Zero-point energy of ¹²⁰Sn¹H⁻ from local energies

The ³Σ⁻ state of ¹²⁰Sn¹H⁻, not rotating and with electron spin ignored, is modelled in cm⁻¹ on the whole line by

H = −33.06 d²/dx² + V, V = 18060y² − 800y³ + 1100y⁴, y = 1 − e⁻ˣ < 1.

Here x = 1.4(r − 1.801) for a bond length r in Å, and the reduced mass 0.99942 u gives the kinetic coefficient K = 33.06. V was fitted to CCSD(T)/def2-TZVPPD energies from 1.49 to 2.50 Å (rms error 6 cm⁻¹ about its unrounded minimum) and made to keep a single well outside that range; the rounded numbers define H.

Enclose the lowest eigenvalue E₀, and test the spectroscopic formulas for ¹²⁰Sn¹H⁻ against it. All claims are about this model, not about experiment.

Bounds, including any figure marked "at least", are rounded outwards (lower ones down, upper ones up). Slacks and percentages come from the printed numbers.

Expanding, V = 18060(x² − 1.044x³ + 0.7107x⁴ + …). Perturbation theory then gives levels Y₀₀ + ωₑ(v + ½) − ωₑxₑ(v + ½)², with ωₑ = 2√(33.06·18060) = 1545.3978, ωₑxₑ = 32.3579 and Dunham's constant Y₀₀ = 0.9240.

A Morse curve D(y − η)² has levels (2v + 1)√(KD)(1 − η) − K(v + ½)². With D = 17944 and η = 0.0003, V minus that curve is about −0.001615 + 10.77y + 116y² − 800y³ + 1100y⁴, which is at least −0.21 (lowest at y = −0.034). So

E₀ ≥ √(33.06·17944)·0.9997 − 33.06/4 − 0.21 ≥ 761.5.

For A = d/dx + W(y), H = K A†A + U with U = V − KW² + K(1 − y)dW/dy, so E₀ ≥ min U. A linear W repeats the Morse comparison. A term wy² in W would cancel the −800y³ at w ≈ −0.517, and keeps U bounded below for |w| < √(1100/33.06) = 5.77. Take

W = −0.522 + 23.41y − 0.514y²,
U ≈ 764.926 + 0.06744y − 41.56y² − 4.395y³ + 1091y⁴.

U has minima 764.533 at y = −0.137 and 764.528 at y = 0.139, so E₀ ≥ 764.52. That removes 75% of the Morse bound's slack. It is still 0.98 under the best upper bound below, 765.501560. In an uncertified grid solution the discarded K⟨A†A⟩ accounts for 0.0038 cm⁻¹, and the rest is the mean of U above the bound.

From above, take φ = exp(−22.96x − 23.5e⁻ˣ). Integrating by parts, 47⟨yⁿ⁺¹⟩ = (1.08 − n)⟨yⁿ⟩ + n⟨yⁿ⁻¹⟩, so ⟨y⟩ = 0.02298, ⟨y²⟩ = 0.02131571, ⟨y³⟩ = 0.0005606 and ⟨y⁴⟩ = 0.0013377. The kinetic energy is 33.06·22.96/2, and

E₀ ≤ ⟨H⟩ ≈ 379.5288 + 384.9617 − 0.4485 + 1.4714, at most 765.514.

The local energy Hφ/φ ≈ 767.27 + 62.15y − 197.4y² − 800y³ + 1100y⁴ has variance σ² = 62.363. Also V ≥ 18000(y − 0.0009)² − 2, which puts E₁ above 2235. Temple's inequality, E₀ ≥ ⟨H⟩ − σ²/(E₁ − ⟨H⟩), then lowers ⟨H⟩ by 62.363/(2235 − 765.514) ≈ 0.0424, to E₀ ≥ 765.471.

Now multiply φ by a polynomial F(y). Any positive ψ gives Barta's bound E₀ ≥ min Hψ/ψ, which is the factorization with W = −ψ′/ψ; a linear program chooses F for it. Temple's bound uses the F of lowest energy (Ritz's). Each slack is the distance below 765.501560, relative to the anharmonic shift |E₀ − ωₑ/2| = 7.20.

degree ≤ | Barta | slack | Temple | slack | Ritz (upper) | time
0 | 700.9 | 897% | 765.471 | 0.42% | 765.514 | 100 ms
2 | 756.3 | 128% | 765.471 | 0.42% | 765.513 | 300 ms
4 | 765.06 | 6.1% | 765.501534 | 0.00036% | 765.501565 | 400 ms
6 | 765.4965 | 0.070% | 765.501559 | 1.4×10⁻⁵% | 765.501561 | 600 ms
8 | 765.5005 | 0.015% | 765.501559 | 1.4×10⁻⁵% | 765.501560 | 1.1 s

Barta's certificate for degree ≤ 4 is F = 1 − 0.01755y + 0.031y² + 0.198y³ + 0.051y⁴. Its local energy dips to 765.061 at y = −0.152 and 765.061 at y = 0.133, while φ has an rms width of 0.14 in y. Sturm's theorem shows that neither F nor (H − 765.06)(Fφ)/φ has a root with y ≤ 1.

Barta's bound passes Temple's for φ alone at degree 6. For ¹²⁰Sn¹H⁻ the best enclosure is 765.501559 ≤ E₀ ≤ 765.501560 cm⁻¹. Hence ωₑ/2 = 772.70 is too high by at least 7.1, ωₑ/2 − ωₑxₑ/4 = 764.609 is too low by at least 0.89 and ωₑ/2 − ωₑxₑ/4 + Y₀₀ = 765.5334 is too high by at least 0.031.

Gaps and ratios use the printed bounds unless stated. Intermediate decimals and uncertified values are each rounded from full precision. The final lower bound is the table's at degree 6, and the worked certificates are lower rungs.